An electron in a layer with an electric field and Robin walls: local-energy bounds

In effective atomic units, H = −½ d²/dz² − 0.1z acts in the 1D continuum region 0 < z < 4, with ∂ψ/∂z = ψ at z = 0 and ∂ψ/∂z = −0.25ψ at z = 4. The electric force is 0.1, towards the right wall. Bound E, the lowest level, from both sides.

Bounds, including intermediate ones, are rounded outwards (lower ones down, upper ones up). Gaps and shortfalls come from the printed numbers.

Since −0.1z ≥ −0.4, and the lowest level without it is at least 0.09035, E ≥ −0.3097.

Put z = 4x and write ψ = f(x). On 0 < x < 1,
  Hf = [−5f″ − 64x f]/160.
The boundary conditions are f′(0) = 4f(0) and f′(1) = −f(1). If f > 0 inside, E lies between the extremes of the local energy e = Hf/f (Barta).

Degree 2 allows:
  f = 1 + 4x − 3x²,
  f′ = 4 − 6x,
  f″ = −6,
  e = (15 − 32x − 128x² + 96x³)/(80 + 320x − 240x²).
Expand both polynomials in x^j(1 − x)^(3 − j):
j | numerator | denominator | ratio
0 | 15 | 80 | 0.188
1 | 13 | 560 | 0.023
2 | −147 | 640 | −0.230
3 | −49 | 160 | −0.306
The denominators are positive, so f has no other zero and e is a weighted mean of the ratios. Rows 3 and 0, rounded outwards, prove −0.307 ≤ E ≤ 0.188.

Degree 4 does better:
  f = 1 + 4x + 2x² − 3x⁴,
  f′ = 4 + 4x − 12x³,
  f″ = 4 − 36x²,
  e = (−5 − 16x − 19x² − 32x³ + 48x⁵)/(40 + 160x + 80x² − 120x⁴).
Expand both polynomials in x^j(1 − x)^(5 − j):
j | numerator | denominator | ratio
0 | −5 | 40 | −0.125
1 | −41 | 360 | −0.114
2 | −133 | 1120 | −0.119
3 | −235 | 1600 | −0.147
4 | −210 | 960 | −0.219
5 | −24 | 160 | −0.150
Rows 4 and 1, rounded outwards, prove −0.219 ≤ E ≤ −0.113. Subdivision sharpens that to −0.181 ≤ E ≤ −0.120, with e least near x = 0.81.

The next level is Δ ≈ 0.518 higher. Polynomials fitted to flatten e about a numerical solution's energy, checked exactly, give:
degree | lower | upper | gap/Δ | seconds
4 | −0.175 | −0.132 | 0.083 | 0.006
6 | −0.1646 | −0.1619 | 0.0052 | 0.01
8 | −0.16332 | −0.16317 | 2.9e-4 | 0.01
10 | −0.1632459 | −0.1632441 | 3.5e-6 | 0.02
13 | −0.1632450060 | −0.1632450028 | 6.2e-9 | 0.03

At E ≈ −0.1632 the eigenfunction's series begins 1 + 4x + 2.61x² + 1.35x³ − 3.13x⁴, and f begins 1 + 4x + 2x² − 3x⁴. The printed f of degree 4 has ⟨z⟩ ≈ 2.655, against 2.708 for the eigenfunction (both uncertified). Its bounds are 0.12 Δ apart, while its mean energy is only 9.6e-4 Δ above E (from unrounded values). The comparison bound falls short of the best upper bound by 0.28 Δ (potential's minimum).

The lowest level of H + gz is concave in g, with slope ⟨z⟩. Local-energy bounds put it above −0.1605384 at g = 0.001, above −0.1659546 at g = −0.001 and below −0.1632450 at g = 0. The two chords give 2.7066 ≤ ⟨z⟩ ≤ 2.7096.